Ground-state phase diagram of the hard-core lattice gas on the Shastry–Sutherland lattice

The infinite Shastry–Sutherland lattice has sites (1,−2), (−2,−1), (2,1), (−1,2), repeated with periods (6,0) and (0,6), with metric R² = x² + y². Each site has an occupation n = 0 or 1, and H = Σ V nᵢnⱼ − Σ μ nᵢ, counting each pair once, with couplings labelled by symmetry class. No two particles may form a pair of class 1, 2 or 3.

class | R² | example | pairs per site
1 | 8 | (4,−1) to (2,1) | 1/2
2 | 10 | (2,1) to (−1,2) | 2
3 | 20 | (−2,−1) to (2,1) | 1
4 | 32 | (1,−2) to (5,2) | 1/2
5 | 34 | (1,−2) to (−4,1) | 2

Bound the ground-state energy per site, E₀, for all real V₄, V₅ and μ.

With spatial averages θ = ⟨n⟩ and P = ⟨nᵢnⱼ⟩, the energy per site is E = −μθ + (1/2)V₄P₄ + 2V₅P₅. An inequality that holds in every state of a small cluster can be averaged over all the cluster's symmetry images. That makes it a linear constraint on these moments in any configuration, periodic or not. Below, a, b, c, … are the values on a cluster's sites, in order, and brackets give the classes of their pairs.

On the pair a (1,−2), b (5,2) [in class 4], L₁ = ⟨b(1−a)⟩ = θ − P₄ ≥ 0.
On the triangle a (4,−1), b (−1,2), c (1,4) [bc excluded; ab, ac in class 5], the integer N = b+c−a has ⟨N⟩ = θ and ⟨N²⟩ = 3θ − 4P₅, so N(N−1) ≥ 0 gives L₂ = θ − 2P₅ ≥ 0.
On the square a (1,−2), b (−2,−1), c (2,1), d (−1,2) [all pairs excluded], only one particle fits, so L₃ = 1 − 4θ ≥ 0.
On (1,−2), (−1,2), (5,2) [ab excluded; ac in 4; bc in a further class 6, with R² = 36], (a+b−c)(a+b−c−1) ≥ 0 gives θ − P₄ − P₆ ≥ 0. On a (1,−2), b (−2,−1), c (2,1), d (−1,2), e (1,4) [ab, ac, ad, bc, bd, cd, ce, de excluded; be in 5; ae in 6], N = a+b+c+d+e has ⟨N⟩ = 5θ and ⟨N²⟩ = 5θ + 2P₅ + 2P₆, so (N−1)(N−2) ≥ 0 gives 1 − 5θ + P₅ + P₆ ≥ 0. Adding these two cancels P₆ and leaves L₄ = 1 − 4θ − P₄ + P₅ ≥ 0.
On a (1,−2), b (−2,−1), c (4,−1), d (2,1), e (−1,2), f (5,2), g (1,4), add these lines, whose means follow the arrows:
  f − (b + c + d + e + g) → −4θ
  −2af → −2P₄
  bg + ce + cg → 3P₅
  bc − ef → 0, in class 6
Over 17 allowed states the least sum is −1, so L₅ = 1 − 4θ − 2P₄ + 3P₅ ≥ 0.
On a (2,−5), b (−1,−4), c (1,−2), d (−2,−1), e (4,−1), f (−4,1), g (2,1), k (8,1), l (−1,2), m (5,2), o (1,4), p (7,4), r (−2,5), s (4,5), t (2,7), add:
  −(a + d + e + k + s) − 2(c + g + l + m + o) → −15θ
  −gr → −P₄
  −(bf + pt) → −2P₅
  am + ck − (cs + dm) → 0, in a further class 7, with R² = 58
  ak − ds → 0, in a further class 9, with R² = 72
Over 295 allowed states the least sum is −4, so L₆ = 4 − 15θ − P₄ − 2P₅ ≥ 0.

These, with the obvious P₄ ≥ 0 and P₅ ≥ 0, enclose a polytope with 7 vertices. As E is linear, its least value at a vertex bounds E₀ from below.

vertex | k with Lₖ = 0 | θ | P₄ | P₅ | E
I | 3, 4, 5 | 1/4 | 0 | 0 | −μ/4
II | 1, 2 | 0 | 0 | 0 | 0
III | 2, 3, 6 | 1/4 | 0 | 1/8 | (V₅ − μ)/4
IV | 1, 5 | 1/6 | 1/6 | 0 | (V₄ − 2μ)/12
V | 1, 2, 4, 5 | 2/9 | 2/9 | 1/9 | (V₄ + 2V₅ − 2μ)/9
VI | 2, 4, 6 | 6/25 | 4/25 | 3/25 | (2V₄ + 6V₅ − 6μ)/25
VII | 3, 4, 6 | 1/4 | 1/12 | 1/12 | (V₄ + 4V₅ − 6μ)/24

Periodic structures realize these:
I: particles only where x + y ≡ 1 mod 3 (4-site cell).
II: the empty lattice.
III: particles only where y ≡ 4, 11 mod 12 (8-site cell).
IV: particles only where x − y ≡ 1, 2 mod 9 (12-site cell).
V: particles only at (4,−7), (−1,−4), (7,−2), (2,1), (−7,2), (−2,5), (8,7), (−5,10), with periods (18,0), (0,18) (36-site cell).
VI: particles only at (4,−13), (14,−11), (−1,−10), (−11,−8), (4,−7), (10,−7), (−7,−4), (−1,−4), (7,−2), (13,−2), (−4,1), (2,1), (−13,2), (7,4), (−8,5), (2,7), (−13,8), (11,8), (−8,11), (−2,11), (8,13), (14,13), (−11,16), (−5,16), with periods (30,0), (0,30) (100-site cell).

No structure was found for VII, so the bounds do not meet everywhere. At μ = 4, V₄ = −1, V₅ = 0, for example, VII and VI give −25/24 ≤ E₀ ≤ −26/25, a gap of 0.16% of the range of the realized vertices' energies, −26/25 to 0. A realized vertex is a ground state wherever no adjacent vertex (in brackets) is lower:
I: μ ≥ 0 (II), V₅ ≥ 0 (III), V₄ + μ ≥ 0 (IV), 4V₄ + 8V₅ + μ ≥ 0 (V), V₄ + 4V₅ ≥ 0 (VII).
II: μ ≤ 0 (I), V₅ ≥ μ (III), V₄ ≥ 2μ (IV), V₄ + 2V₅ ≥ 2μ (V).
III: V₅ ≤ 0 (I), μ ≥ V₅ (II), 8V₄ + μ ≥ V₅ (VI), V₄ ≥ 2V₅ (VII).
IV: V₄ + μ ≤ 0 (I), 2μ ≥ V₄ (II), V₄ + 8V₅ ≥ 2μ (V).
V: 4V₄ + 8V₅ + μ ≤ 0 (I), 2μ ≥ V₄ + 2V₅ (II), 2μ ≥ V₄ + 8V₅ (IV), 4V₅ ≥ 7V₄ + 4μ (VI).
VI: V₅ ≥ 8V₄ + μ (III), 7V₄ + 4μ ≥ 4V₅ (V), 23V₄ + 44V₅ + 6μ ≤ 0 (VII).

The last table starts from the box in which each moment has its own range, and admits the Lₖ by cluster size. It counts the region's vertices and those that a structure realizes. The searches whose results were kept took 0.5 s, with candidate clusters and inequalities already listed.

inequalities | vertices | realized | relative volume
none | 8 | 1 | 502
up to 2 sites | 6 | 1 | 251
up to 3 sites | 5 | 1 | 83.6
up to 4 sites | 5 | 3 | 1.31
up to 5 sites | 6 | 4 | 1.08
up to 7 sites | 6 | 5 | 1.004
up to 15 sites | 7 | 6 | 1.000